Anticommutation bounds for the XY model in a field on an elongated triangular pyramid

With Pauli matrices X, Y, Z on 7 sites, H is the sum of
3XᵢXⱼ − YᵢYⱼ on i–j = 1–2, 1–3, 1–4, 1–7, 2–3, 2–5, 2–7, 3–6, 3–7, 4–5, 4–6, 5–6
−2Zᵢ on every site
Bound its lowest eigenvalue E₀.

Bounds, including those on the stars' eigenvalues, are rounded outwards (lower ones down, upper ones up). Percentages come from the printed bounds.

The 31 terms alone give E₀ ≥ −12×3 − 12×1 − 7×2 = −62. If strings P anticommute in pairs, (Σ cP)² = Σ c². Split H into such groups, and add up their minima:
  3X₁X₂ − Y₂Y₃ − 2Z₂ ≥ −√14
  −Y₁Y₂ + 3X₂X₅ ≥ −√10
  3X₁X₃ − Y₁Y₇ − 2Z₁ ≥ −√14
  −Y₁Y₃ + 3X₃X₇ − 2Z₃ ≥ −√14
  3X₁X₄ − Y₄Y₆ − 2Z₄ ≥ −√14
  −Y₁Y₄ + 3X₁X₇ ≥ −√10
  3X₂X₃ − Y₂Y₇ ≥ −√10
  −Y₂Y₅ + 3X₄X₅ − 2Z₅ ≥ −√14
  3X₂X₇ − Y₃Y₇ − 2Z₇ ≥ −√14
  3X₃X₆ − Y₅Y₆ − 2Z₆ ≥ −√14
  −Y₃Y₆ + 3X₄X₆ ≥ −√10
  −Y₄Y₅ + 3X₅X₆ ≥ −√10
So E₀ ≥ −7×√14 − 5×√10 ≥ −42.003.

Halving some terms between two groups does better:
  3X₁X₂ − Y₂Y₇ − Z₂ ≥ −√11
  −Y₁Y₂ + 3X₁X₇ − Z₁ ≥ −√11
  3X₁X₃ − Y₁Y₇ − Z₁ ≥ −√11
  −Y₁Y₃ + 3X₃X₆ − Z₃ ≥ −√11
  3X₁X₄ − Y₄Y₆ − Z₄ ≥ −√11
  −Y₁Y₄ + 3X₄X₆ − Z₄ ≥ −√11
  3X₂X₃ − Y₂Y₅ − Z₂ ≥ −√11
  −Y₂Y₃ + 3X₃X₇ − Z₃ ≥ −√11
  3X₂X₅ − Y₄Y₅ − Z₅ ≥ −√11
  3X₂X₇ − Y₃Y₇ − 2Z₇ ≥ −√14
  −Y₃Y₆ + 3X₅X₆ − 2Z₆ ≥ −√14
  3X₄X₅ − Y₅Y₆ − Z₅ ≥ −√11
So E₀ ≥ −10×√11 − 2×√14 ≥ −40.650.

Or split H into stars, each with the field on a site and half of each of its bonds. Their lowest eigenvalues are at least −6.432 for {1,2,3} and −5.058 for {4,5,6,7}, so E₀ ≥ −39.528.

From above, take a stabilizer state with X₁X₃ = X₁X₄ = X₁X₇ = X₂X₃ = X₂X₅ = X₃X₆ = −1. Then X₂X₇ = X₁X₃·X₁X₇·X₂X₃ = −1, X₄X₆ = X₁X₃·X₁X₄·X₃X₆ = −1, X₅X₆ = X₂X₃·X₂X₅·X₃X₆ = −1, X₁X₂ = X₁X₃·X₂X₃ = +1 (frustrated), X₃X₇ = X₁X₃·X₁X₇ = +1 (frustrated) and X₄X₅ = X₁X₃·X₁X₄·X₂X₃·X₂X₅ = +1 (frustrated). The other 19 terms average 0, as each anticommutes with one of these (Y₁Y₂ with X₁X₃, Y₁Y₃ with X₁X₄, Y₁Y₄ with X₁X₃, Y₁Y₇ with X₁X₃, Y₂Y₃ with X₁X₃, Y₂Y₅ with X₂X₃, Y₂Y₇ with X₁X₇, Y₃Y₆ with X₁X₃, …). So E₀ ≤ −9×3 + 3×3 = −18.

Diagonalization certifies −26.41904 ≤ E₀ ≤ −26.41903. Relative to that upper bound, the groups are 54% off, the stars 50% and the stabilizer state 32%. A moment bound minimizes ⟨H⟩ requiring only ⟨O†O⟩ ≥ 0, for O in the span of 1 and:
  the 21 single Paulis (21 moments after symmetry): E₀ ≥ −31.308, 19% off
  the 31 terms, knowing only which anticommute (Lovász): E₀ ≥ −40.448, 53% off
  the terms, with their true products (82 moments): E₀ ≥ −27.397, 3.7% off
  + all strings on a site or bond (207 moments, 0.1 s): E₀ ≥ −26.470, 0.19% off
  + products of touching terms (337 moments, 0.9 s): E₀ ≥ −26.4191, <0.001% off
  + products of any two terms (684 moments, 17 s): E₀ ≥ −26.4191, <0.001% off

Uncertified means of each type of term:
term | Lovász | last relaxation | a ground state
XX | −0.890 | −0.354 | −0.354
YY | 0.297 | 0.421 | 0.421
Z | 0.346 | 0.614 | 0.614